Which excitation classes a density-matrix bound needs: HCO⁻, (6e, 6o)

The model geometry is Cs, with these bond lengths in Å: C–O 1.22; C–H 1.32. Angle: H–C–O 109°. H is the Coulomb Hamiltonian of 6 electrons in the 6 natural orbitals of a ¹A′ CASSCF/cc-pVTZ solution, with 5 inner orbitals (5 a′) kept full. This finite model is defined by its integrals in double precision, and its lower bounds say nothing about the continuum.

Orbitals (Cs labels; main atomic weights):
1 (a′): σ(C–O); O 2p 62%, C 2p 30%
2 (a′): σ(C–H); H 1s 57%, C 2p 39%
3 (a″): π(C–O); O 2p 70%, C 2p 29%
4 (a″): π*(C–O); C 2p 63%, O 2p 28%
5 (a′): σ*(C–H); C 2p 41%, H 1s 37%
6 (a′): σ*(C–O); C 2p 41%, O 2p 20%, non-valence 13%

The determinant Φ with occupations |222000⟩ lies at −113.2464 hartree. E is H's lowest singlet eigenvalue, in millihartree (mEh) from there, and −E will be called the correlation energy. If operators are sorted by whether each index is filled or empty in Φ, which classes tighten the lower bound?

Energy bounds are rounded outwards (lower ones down, upper ones up). The gaps and percentages that follow come from the printed numbers.

⟨H⟩ is linear in the one- and two-electron density matrices (the moments), so its minimum under conditions that every state obeys is a lower bound, here certified in interval arithmetic. The minimizing moments are called the optimum. With annihilators a, occupations n = a†a and their total N, ⟨B†B⟩ ≥ 0 for any linear combination B of monomials aa (D), a†a† (Q) or a†a (G). For aaa (T1) or a†aa (T2), the three-electron terms cancel in ⟨B†B + BB†⟩ ≥ 0. The moments are spin-invariant, and obey the sum rules ⟨X(N − 6)⟩ = ⟨XS_z⟩ = 0 for X = 1 or a†a.

Full CI (95 ¹A′ functions) gives a state Ψ with the leading weights |222000⟩ 0.950, |220200⟩ 0.019, |202020⟩ 0.014, |121101⟩ 0.0089, |022002⟩ 0.0032, |121110⟩ 0.0011 and occupations 1.980, 1.967, 1.950, 0.050, 0.033, 0.019. Ψ proves E ≤ −87.9166 and is numerically exact, so a lower bound's gap to that is its own slack. DQG gives E ≥ −91.16 in 0.2 s, a gap of 3.2434 mEh, or 3.7% of the correlation energy.

Write o for an annihilator on the filled orbitals 1, 2 and 3, and v for one on the empty 4, 5 and 6. The column Φ has ⟨B†B⟩, or ⟨B†B + BB†⟩, in Φ for a monomial B on distinct spin orbitals. Moments are uncertified. Barring one class of monomials from the B of DQG gives:
class | monomials | Φ | E ≥ without it | factor on the gap
oo (D) | C(6,2) = 15 | 1 | −93.77 | ×1.80
ov (D) | 6×6 = 36 | 0 | −91.68 | ×1.16
vv (D) | C(6,2) = 15 | 0 | −93.87 | ×1.84
o†o† (Q) | C(6,2) = 15 | 0 | −92.58 | ×1.44
o†v† (Q) | 6×6 = 36 | 0 | −91.47 | ×1.10
v†v† (Q) | C(6,2) = 15 | 1 | −92.57 | ×1.43
o†o (G) | 6×6 = 36 | 0 | −118.9 | ×9.55
o†v (G) | 6×6 = 36 | 0 | −304 | ×66.6
v†o (G) | 6×6 = 36 | 1 | −304 | ×66.6
v†v (G) | 6×6 = 36 | 0 | −119.0 | ×9.58

Without vv, the optimum violates D, for example on orbitals 3 [π(C–O)], 4 [π*(C–O)] and 5 [σ*(C–H)]. Take B₁ = a₃↓a₃↑, B₂ = a₄↓a₄↑ and B₃ = a₅↓a₅↑.
rounded mean of | Ψ | optimum
B₁†B₁ = n₃↑n₃↓ | 0.970 | 0.969
B₂†B₂ = n₄↑n₄↓ | 0.020 | 0.022
B₃†B₃ = n₅↑n₅↓ | 0.015 | 0.016
B₁†B₂ = a†₃↑a†₃↓a₄↓a₄↑ | −0.137 | −0.148
B₁†B₃ = a†₃↑a†₃↓a₅↓a₅↑ | −0.003 | −0.014
B₂†B₃ = a†₄↑a†₄↓a₅↓a₅↑ | 0.001 | −0.012
For B = B₁ + 5B₂ + 3B₃, the last column gives ⟨B†B⟩ = 0.969 + 25×0.022 + 9×0.016 − 10×0.148 − 6×0.014 − 30×0.012 = −0.261, against 0.247 in Ψ.

Without o†o†, the optimum violates Q, for example on orbitals 2 [σ(C–H)], 3 [π(C–O)] and 4 [π*(C–O)]. Take B₁ = a†₄↑a†₄↓, B₂ = a†₃↑a†₃↓ and B₃ = a†₂↑a†₂↓.
rounded mean of | Ψ | optimum
B₁†B₁ = (1−n₄↑)(1−n₄↓) = 1 − n₄↑ − n₄↓ + n₄↑n₄↓ | 0.970 | 0.969
B₂†B₂ = (1−n₃↑)(1−n₃↓) = 1 − n₃↑ − n₃↓ + n₃↑n₃↓ | 0.020 | 0.021
B₃†B₃ = (1−n₂↑)(1−n₂↓) = 1 − n₂↑ − n₂↓ + n₂↑n₂↓ | 0.016 | 0.017
B₁†B₂ = a₄↓a₄↑a†₃↑a†₃↓ = a†₃↑a†₃↓a₄↓a₄↑ | −0.137 | −0.145
B₁†B₃ = a₄↓a₄↑a†₂↑a†₂↓ = a†₂↑a†₂↓a₄↓a₄↑ | −0.005 | −0.033
B₂†B₃ = a₃↓a₃↑a†₂↑a†₂↓ = a†₂↑a†₂↓a₃↓a₃↑ | 0.001 | −0.013
For B = B₁ + 4B₂ + 3B₃, the last column gives ⟨B†B⟩ = 0.969 + 16×0.021 + 9×0.017 − 8×0.145 − 6×0.033 − 24×0.013 = −0.212, against 0.332 in Ψ.

Without o†v, the optimum violates G, for example on orbitals 1 [σ(C–O)], 2 [σ(C–H)], 5 [σ*(C–H)] and 6 [σ*(C–O)]. Take B₁ = a†₅↑a₂↑, B₂ = a†₂↓a₅↓ and B₃ = a†₁↑a₆↑.
rounded mean of | Ψ | optimum
B₁†B₁ = n₂↑(1−n₅↑) = n₂↑ − n₂↑n₅↑ | 0.982 | 0.946
B₂†B₂ = (1−n₂↓)n₅↓ = n₅↓ − n₂↓n₅↓ | 0.015 | 0.054
B₃†B₃ = (1−n₁↑)n₆↑ = n₆↑ − n₁↑n₆↑ | 0.008 | 0.054
B₁†B₂ = a†₂↑a₅↑a†₂↓a₅↓ = a†₂↑a†₂↓a₅↓a₅↑ | −0.120 | −0.210
B₁†B₃ = a†₂↑a₅↑a†₁↑a₆↑ = −a†₁↑a†₂↑a₆↑a₅↑ | −0.006 | −0.226
B₂†B₃ = a†₅↓a₂↓a†₁↑a₆↑ = −a†₁↑a†₅↓a₆↑a₂↓ | 0.001 | 0.000
For B = B₁ + 2B₂ + 2B₃, the last column gives ⟨B†B⟩ = 0.946 + 4×0.054 + 4×0.054 − 4×0.210 − 4×0.226 + 8×0.000 = −0.366, against 0.578 in Ψ.

Now add one three-index class to DQG. An eigenvalue is the least value of a condition's mean square over B with coefficients of norm 1, here at the DQG optimum (– if above −10⁻⁵).
class | monomials | Φ | eigenvalue | E ≥ | gap closed
ooo (T1) | C(6,3) = 20 | 1 | – | −91.16 | 0%
oov (T1) | C(6,2)×6 = 90 | 0 | −0.0030 | −89.578 | 49%
ovv (T1) | 6×C(6,2) = 90 | 0 | −0.0030 | −89.734 | 44%
vvv (T1) | C(6,3) = 20 | 1 | – | −91.16 | 0%
o†oo (T2) | 6×C(6,2) = 90 | 0 | −0.00029 | −91.15 | 0.3%
o†ov (T2) | 6×6×6 = 216 | 0 | −0.0025 | −89.793 | 42%
o†vv (T2) | 6×C(6,2) = 90 | 1 | – | −91.16 | 0%
v†oo (T2) | 6×C(6,2) = 90 | 1 | – | −91.16 | 0%
v†ov (T2) | 6×6×6 = 216 | 0 | −0.0029 | −89.650 | 47%
v†vv (T2) | 6×C(6,2) = 90 | 0 | – | −91.16 | 0%

Within oov, the DQG optimum violates T1, for example on orbitals 2 [σ(C–H)], 3 [π(C–O)], 4 [π*(C–O)] and 5 [σ*(C–H)]. Take B₁ = a₅↑a₃↓a₃↑ and B₂ = a₄↑a₃↑a₂↓ (braces are anticommutators).
rounded mean of | Ψ | DQG
{B₁†, B₁} = n₃↑n₃↓n₅↑ + (1−n₃↑)(1−n₃↓)(1−n₅↑) = 1 − n₃↑ − n₃↓ − n₅↑ + n₃↑n₃↓ + n₃↑n₅↑ + n₃↓n₅↑ | 0.0346 | 0.0351
{B₂†, B₂} = n₂↓n₃↑n₄↑ + (1−n₂↓)(1−n₃↑)(1−n₄↑) | 0.0006 | −0.0001
{B₁†, B₂} = −[n₃↑ + (1−n₃↑)]a†₃↓a†₅↑a₄↑a₂↓ = −a†₃↓a†₅↑a₄↑a₂↓ | 0.0025 | 0.0074
The last column's −0.0001 for B₂ is already impossible, and the cross term makes it worse. For B = B₁ − 3B₂, ⟨B†B + BB†⟩ = 0.0351 − 9×0.0001 − 6×0.0074 = −0.0102, against 0.0250 in Ψ. Alone, this 2×2 block gives E ≥ −91.09, closing 2.2% of the gap.

Two classes in the same B also bring their cross terms. The best six of the 21 pairs within T1 or T2:
pair | their separate shares | E ≥ | gap closed
o†ov with v†vv | 42% and 0% | −89.201 | 60%
o†oo with v†ov | 0.3% and 47% | −89.211 | 60%
oov with vvv | 49% and 0% | −89.258 | 59%
o†ov with v†ov | 42% and 47% | −89.289 | 58%
o†vv with v†ov | 0% and 47% | −89.303 | 57%
oov with ovv | 49% and 44% | −89.316 | 57%

Across o†ov and v†vv, the DQG optimum violates T2, for example on orbitals 2 [σ(C–H)], 3 [π(C–O)], 4 [π*(C–O)] and 5 [σ*(C–H)]. Take B₁ = a†₄↓a₅↓a₅↑ and B₂ = a†₃↑a₅↑a₂↑.
rounded mean of | Ψ | DQG
{B₁†, B₁} = (1−n₄↓)n₅↑n₅↓ + n₄↓(1−n₅↑)(1−n₅↓) = n₄↓ − n₄↓n₅↑ − n₄↓n₅↓ + n₅↑n₅↓ | 0.0384 | 0.0375
{B₂†, B₂} = n₂↑(1−n₃↑)n₅↑ + (1−n₂↑)n₃↑(1−n₅↑) | 0.0012 | 0.0007
{B₁†, B₂} = −[n₅↑ + (1−n₅↑)]a†₃↑a†₅↓a₄↓a₂↑ = −a†₃↑a†₅↓a₄↓a₂↑ | 0.0025 | 0.0074
In the last column the cross term's size exceeds the Cauchy–Schwarz limit √(0.0375×0.0007) = 0.0051. For B = B₁ − 4B₂, ⟨B†B + BB†⟩ = 0.0375 + 16×0.0007 − 8×0.0074 = −0.0105, against 0.0376 in Ψ. Alone, this 2×2 block gives E ≥ −91.10, closing 1.8% of the gap.

Across o†oo and v†ov, the DQG optimum violates T2, for example on orbitals 2 [σ(C–H)], 3 [π(C–O)], 4 [π*(C–O)] and 5 [σ*(C–H)]. Take B₁ = a†₂↓a₃↓a₃↑ and B₂ = a†₅↑a₄↑a₃↑.
rounded mean of | Ψ | DQG
{B₁†, B₁} = (1−n₂↓)n₃↑n₃↓ + n₂↓(1−n₃↑)(1−n₃↓) = n₂↓ − n₂↓n₃↑ − n₂↓n₃↓ + n₃↑n₃↓ | 0.0348 | 0.0344
{B₂†, B₂} = n₃↑n₄↑(1−n₅↑) + (1−n₃↑)(1−n₄↑)n₅↑ | 0.0007 | −0.0001
{B₁†, B₂} = [n₃↑ + (1−n₃↑)]a†₃↓a†₅↑a₄↑a₂↓ = a†₃↓a†₅↑a₄↑a₂↓ | −0.0025 | −0.0074
The last column's −0.0001 for B₂ is already impossible, and the cross term makes it worse. For B = B₁ + 3B₂, ⟨B†B + BB†⟩ = 0.0344 − 9×0.0001 − 6×0.0074 = −0.0109, against 0.0261 in Ψ. Alone, this 2×2 block gives E ≥ −91.06, closing 3.1% of the gap.

From the best pair, classes are added according to the eigenvalue that they expose at the last optimum.
added | eigenvalue | spin-adapted operators | E ≥ | gap over −E | DQG gap closed | seconds
o†ov, v†vv | −0.0049 | 117 | −89.201 | 1.5% | 60% | 0.2
v†ov | −0.00057 | 198 | −89.032 | 1.3% | 66% | 0.6
v†oo | −0.00042 | 234 | −88.317 | 0.46% | 88% | 0.7
o†oo | −0.00017 | 270 | −88.161 | 0.28% | 92% | 0.9
o†vv | −0.00007 | 306 | −88.0956 | 0.20% | 94% | 1.0
ooo, oov, ovv, vvv | not calculated | 396 | −88.0952 | 0.20% | 94% | 1.3

With 30% of the operators, o†ov and v†vv bring 64% of what all of T1 and T2 bring.